Making a bootstrap see the offset charge of a Cooper-pair box with Josephson energy −cos φ − sin 2φ − 0.25 cos 4φ

An island has H = 4(n − g)² + V in units of e²/2C, with V = −cos φ − sin 2φ − 0.25 cos 4φ and offset charge g = 0.5. The phase has period 2π, and n = −i d/dφ counts Cooper pairs, with no cut-off. Bound the ground energy E₀.

Bounds, including those on the charging energy, ε and the shift, are rounded outwards (lower ones down, upper ones up). Gaps and percentages come from the printed numbers.

The charging energy is 4n² − 4n + 1. With u = exp(iφ), n − g has the same commutators as n, so squares alone can't prove more than the ground energy at g = 0. But charges are integers, which makes P = n(n − 1) nonnegative.

Subtracting
  1.3n(n − 1)
leaves the charging energy 2.7n² − 2.7n + 1, which is at least 0.325 for all real n. Its offset can only raise the energy, so E₀ ≥ 0.325 + min ε, where ε is the local energy of any exp F under 2.7n² + V. Take
  F = 0.26 cos φ + 0.09 sin 2φ + 0.01 cos 4φ
  ∂F = −0.26 sin φ + 0.18 cos 2φ − 0.04 sin 4φ
  ε = −0.13716 − 0.298 cos φ − 0.12636 sin φ + 0.09126 cos 2φ − 0.00856 sin 2φ − 0.02808 cos 3φ + 0.12636 sin 3φ + 0.13826 cos 4φ + 0.02808 cos 5φ + 0.01944 sin 6φ + 0.00216 cos 8φ
A sum of squares proves ε ≥ −0.52, so E₀ ≥ −0.195.

Level L imposes ⟨O†O⟩ ≥ 0 on products of up to L of V's exponentials, or up to L − 1 and one charge, and ⟨O†PO⟩ ≥ 0 on products of up to L − 1. The duals are checked exactly. The gap is the distance to the best upper bound, relative to the shift E₀(g) − E₀(0) ≈ 0.582.

L | free moments | lower bound without P | with P | gap | seconds
1 | 22 | −0.24 | 0.14 | 0.49 | 0.03
2 | 68 | −0.1551 | 0.4251 | 0.0029 | 0.4
3 | 116 | −0.15500889 | 0.42680608 | 1.4×10⁻⁷ | 3

A trial state with |n| ≤ 30 gives E₀ ≤ 0.42680616. At g = 0, the last bound without P and a similar trial state put E₀(0) in [−0.15500889, −0.15500888], so the shift lies in [0.58181496, 0.58181505]. At level 2 the heaviest term with P is about 3.1 O†PO, with O ≈ −0.2 + i − 0.1iu + 0.1u⁻¹ − 0.1iu⁻¹, rounded to tenths and without any smaller terms.

kept at level 2 (selected cases) | lower bound | part of the full gain
no P | −0.1551 | 0%
only ⟨P⟩ ≥ 0 | 0.2389 | 67.9%
everything | 0.4251 | 100%

The last optimum without P has ⟨n⟩ = g and ⟨n(n − 1)⟩ = −0.21, which no integer charge allows.

As the offset varies:

g | E₀, from level 2 and a trial state
0.1 | [−0.12028, −0.12008]
0.2 | [−0.01794, −0.01761]
0.3 | [0.14201, 0.14249]
0.4 | [0.32589, 0.32673]